Squares of spin sums for a Heisenberg magnet on a graph of six sites and eight bonds

Site i has spin sᵢ and spin vector Sᵢ (ħ = 1). Enclose the lowest eigenvalue E₀ of
  (a) H = S₁·S₂ + S₁·S₃ + S₂·S₄ + S₃·S₄ + S₃·S₅ + S₃·S₆ + S₄·S₅ + S₄·S₆, with all spins 7/2
  (b) H = S₁·S₂ + S₁·S₃ + S₂·S₄ + S₃·S₄ + S₃·S₅ + S₃·S₆ + S₄·S₅ + S₄·S₆, with spin 3/2 on sites 1 and 2; 5/2 on sites 3, 4, 5 and 6

Bounds are rounded outwards (lower ones down, upper ones up). Percentages come from the rounded numbers as printed, and those for product states are rounded up.

(a) Each Sᵢ² is a number, so any diagonal may be added to the matrix of couplings. The diagonal (2, 2, 2, 2, 3/2, 3/2) makes it positive semidefinite:
  2H + 2S₁² + 2S₂² + 2S₃² + 2S₄² + (3/2)S₅² + (3/2)S₆² = (1/2)(2S₁ + S₂ + S₃)² + (1/6)(3S₂ − S₃ + 2S₄)² + (1/6)(2S₃ + 2S₄ + 3S₅)² + (1/6)(2S₃ + 2S₄ + 3S₆)².
So E₀ ≥ −[2·(63/4) + 2·(63/4) + 2·(63/4) + 2·(63/4) + (3/2)·(63/4) + (3/2)·(63/4)]/2 = −693/8 = −86.625. Not every square can vanish:
  (2S₁ + S₂ + S₃)² ≥ 7. With A = S₁ and B = S₂ + S₃ it equals 2(A + B)² + 2A² − B², which is least when A + B, A and B have the spins 5/2, 7/2 and 6.
  (2S₃ + 2S₄ + 3S₅)² ≥ 39/4. With A = S₃ + S₄ and B = S₅ it equals 6(A + B)² − 2A² + 3B², which is least when the spins are 3/2, 5 and 7/2.
  (2S₃ + 2S₄ + 3S₆)² ≥ 39/4. With A = S₃ + S₄ and B = S₆ it equals 6(A + B)² − 2A² + 3B², which is least when the spins are 3/2, 5 and 7/2.
This adds [(1/2)·7 + (1/6)·(39/4) + (1/6)·(39/4)]/2, and E₀ ≥ −333/4 = −83.25.

For an upper bound, take coherent spins in a plane, with sites 1 to 6 at 0°, 210°, 150°, 60°, 270°, 270°. Each bond gives its coupling times sᵢsⱼ times a cosine. Leaving out any zeros, ⟨H⟩ = (49/4)·(−√3/2) + (49/4)·(−√3/2) + (49/4)·(−√3/2) + (49/4)·(−1/2) + (49/4)·(−1/2) + (49/4)·(−√3/2) + (49/4)·(−√3/2) = −49/4 − 245√3/8 ≤ −65.2940. For classical vectors of lengths sᵢ the same identity gives H ≥ −539/8, so no product state is more than 3.2% deeper.

Hence −83.25 ≤ E₀ ≤ −65.2940, a gap of 28% of the trial energy's depth below the spectrum's mean (at 0).

(b) The diagonal (2, 2, 2, 2, 3/2, 3/2) makes the couplings positive semidefinite:
  2H + 2S₁² + 2S₂² + 2S₃² + 2S₄² + (3/2)S₅² + (3/2)S₆² = (1/2)(2S₁ + S₂ + S₃)² + (1/6)(3S₂ − S₃ + 2S₄)² + (1/6)(2S₃ + 2S₄ + 3S₅)² + (1/6)(2S₃ + 2S₄ + 3S₆)².
So E₀ ≥ −[2·(15/4) + 2·(15/4) + 2·(35/4) + 2·(35/4) + (3/2)·(35/4) + (3/2)·(35/4)]/2 = −305/8 = −38.125. Also
  (2S₁ + S₂ + S₃)² ≥ 3. With A = S₁ and B = S₂ + S₃ it equals 2(A + B)² + 2A² − B², which is least when the spins are 1/2, 3/2 and 2.
  (2S₃ + 2S₄ + 3S₅)² ≥ 27/4. With A = S₃ + S₄ and B = S₅ it equals 6(A + B)² − 2A² + 3B², which is least when the spins are 1/2, 3 and 5/2.
  (2S₃ + 2S₄ + 3S₆)² ≥ 27/4. With A = S₃ + S₄ and B = S₆ it equals 6(A + B)² − 2A² + 3B², which is least when the spins are 1/2, 3 and 5/2.
This adds [(1/2)·3 + (1/6)·(27/4) + (1/6)·(27/4)]/2, and E₀ ≥ −145/4 = −36.25.

For an upper bound, take coherent spins in a plane, with sites 1 to 6 at 0°, 240°, 150°, 90°, 300°, 300°. Then ⟨H⟩ = (9/4)·(−1/2) + (15/4)·(−√3/2) + (15/4)·(−√3/2) + (25/4)·(1/2) + (25/4)·(−√3/2) + (25/4)·(−√3/2) + (25/4)·(−√3/2) + (25/4)·(−√3/2) = 2 − 65√3/4 ≤ −26.1458. For classical vectors the same identity gives H ≥ −211/8, so no product state is more than 0.9% deeper.

To do better, take the state with
  S₁ + S₂ + S₅ + S₆ (spin 8) and S₃ + S₄ (spin 5) coupled to spin 3 up, with scalar product −45 and ⟨S₁ᶻ⟩ = ⟨S₂ᶻ⟩ = 81/64, ⟨S₃ᶻ⟩ = ⟨S₄ᶻ⟩ = −15/8, ⟨S₅ᶻ⟩ = ⟨S₆ᶻ⟩ = 135/64
In a group of sites at its largest spin p, Sᵢ acts as sᵢ/p times the group's spin, and an inner bond gives sᵢsⱼ. The moments follow from a rule: if spins p and q are coupled to total spin S with Sᶻ = S, the first has the mean z component [S(S+1) + p(p+1) − q(q+1)]/(2S + 2). This gives ⟨H⟩ = 9/4 − 135/32 − 135/32 + 25/4 − 225/32 − 225/32 − 225/32 − 225/32 = −449/16 = −28.0625.

Hence −36.25 ≤ E₀ ≤ −28.0625, a gap of 29% of the trial energy's depth below the spectrum's mean (at 0). Numerically (uncertified) E₀ ≈ −31.8472, so the lower bound has 54% of the slack.